Bounds on the spread of a π₁ hole in 2-aminopyrimidine

2-Aminopyrimidine, C₄H₅N₃, is the planar ring N–C(NH₂)–N–CH–CH–CH, numbered 1 to 6 in that order, with N7 on C2. The ring atoms lie on a circle in the yz plane, with z pointing from its centre to C2 and numbers increasing from +z towards +y, and outside bonds are radial (120° angles within substituents). Its bonds, and their symmetric copies, are N1–C2 = 1.34, N3–C4 = 1.33, C4–C5 = 1.40, C2–N7 = 1.35, N–H = 1.01 and C–H = 1.09 Å. Ĥ is the Coulomb Hamiltonian of 8 π electrons (42 more are frozen) in 7 orbitals: π₁² π₂² π₃² π₄² of Hartree–Fock (RHF) in cc-pVDZ, and the 3 virtual π combinations closest to the STO-3G space. Its rounded integrals define a finite-basis problem, not the continuum one. Energies are in eV, with totals counted from E(RHF) = −317.762 Eh. The Fock levels are π₁ −15.96 (29% on C2), π₂ −12.56 (51% on N7), π₃ −11.15 (32% each on N1 and N3), π₄ −8.61 (36% on C5), π₅ 5.63 (32% each on C4 and C6), π₆ 6.63 (39% on C2) and π₇ 12.22 (19% on C2). Percentages are uncertified weights of orbitals on atoms and, below, of vectors in excitations i → a of the RHF determinant (only the largest are listed).

ψ is the lowest of 260 ¹A₁ states (in C₂v). An electron is suddenly removed from π₁. Bound the probability F(t) that the ion is left less than t above ψ, from k Lanczos steps on the normalized hole state. Their diagonal and off-diagonal elements a_k and b_k are fixed by its first 2k energy moments (ψ comes from an untimed, verified diagonalization). Bounds are rounded outwards. Widths are taken from the printed bounds; other table entries, intermediate steps and diagnostics use unrounded values.

The π₁ spin orbital has occupation 0.9879, and its hole spreads over 404 ²B₁ states with mean a₁ = 16.238, against Koopmans' 15.96. The variance, b₁² = 3.627², is 24% π₃ π₄ → π₅, 20% π₂ π₄ → π₆ and 12% π₁ π₃ → π₅. By Cantelli, F(12) ≤ 3.627²/(3.627² + 4.238²) ≈ 0.423 and F(24) ≥ 7.762²/(3.627² + 7.762²) ≈ 0.820.

With a₂ = 23.133 and b₂ = 6.420, the orthonormal polynomials at t = 18 are p₁ = 1.762/3.627 = 0.4858 and p₂ = (−5.133×0.4858 − 3.627)/6.420 = −0.9534. So a line at 18 can hold at most 1/(1 + 0.4858² + 0.9534²) ≈ 0.467. It does so when the Lanczos matrix is extended to 3×3 with the diagonal element 18 − 6.420×0.4858/(−0.9534) ≈ 21.3, which gives the rounded weights 0.4888 at 13.4, 0.4662 at 18 and 0.0449 at 29.3. By the Chebyshev–Markov–Stieltjes inequalities, its weight below t, without and with that line, encloses the true one: F(18) is in [0.488, 0.956]. No gap is needed.

The chain goes on with (a, b) = (31.7, 9.5), (35.6, 14.1), …, and 32 steps take 2 ms. The table bounds F(t), and its last row the most that any cell of a fine partition of the energy axis can hold:
t | k = 1 | k = 2 | k = 4 | k = 8 | k = 16 | k = 32
12 | [0, 0.423] | [0, 0.223] | [0, 0.058] | [0, 0.015] | [0, 0.001] | [0, 0.001]
14 | [0, 0.725] | [0, 0.677] | [0, 0.664] | [0.002, 0.647] | [0.175, 0.604] | [0.568, 0.570]
15 | [0, 0.896] | [0.002, 0.884] | [0.197, 0.786] | [0.373, 0.724] | [0.557, 0.630] | [0.568, 0.571]
16 | [0, 0.996] | [0.123, 0.926] | [0.450, 0.816] | [0.521, 0.771] | [0.578, 0.703] | [0.641, 0.644]
17 | [0.042, 1] | [0.328, 0.943] | [0.560, 0.848] | [0.583, 0.823] | [0.613, 0.781] | [0.642, 0.674]
18 | [0.190, 1] | [0.488, 0.956] | [0.616, 0.888] | [0.629, 0.873] | [0.675, 0.835] | [0.761, 0.787]
20 | [0.518, 1] | [0.667, 0.978] | [0.687, 0.965] | [0.728, 0.940] | [0.784, 0.908] | [0.814, 0.885]
24 | [0.820, 1] | [0.823, 1] | [0.878, 0.995] | [0.891, 0.992] | [0.907, 0.987] | [0.927, 0.974]
any one line | ≤ 1 | ≤ 0.89 | ≤ 0.75 | ≤ 0.66 | ≤ 0.60 | ≤ 0.57

Diagonalization (uncertified) finds the main lines 0.57 at 13.86 (53% π₁ hole), 0.074 at 15.35 (57% π₄² → π₆), 0.13 at 17.22 (38% π₃ π₄ → π₅) and 0.049 at 20.29 (29% π₂ π₄ → π₆). The widest interval left, at t = 20, is 0.29 eV from the line at 20.29. By k = 32, at least 43% of the π₁ hole is provably outside its strongest line.

For each hole, the same bounds on F at a window's two ends bound the weight in it:
hole | occupation | a₁ | b₁ | k | heaviest Ritz line | window | weight in it
π₁ | 0.988 | 16.24 | 3.63 | 32 | 0.569 at 13.86 | 12 to 16 | [0.641, 0.644]
π₂ | 0.990 | 12.72 | 3.52 | 32 | 0.829 at 11.47 | 9 to 13 | [0.829, 0.830]
π₃ | 0.963 | 11.91 | 3.79 | 32 | 0.874 at 10.62 | 9 to 13 | [0.873, 0.874]
π₄ | 0.971 | 9.16 | 3.64 | 32 | 0.926 at 8.24 | 6 to 10 | [0.926, 0.927]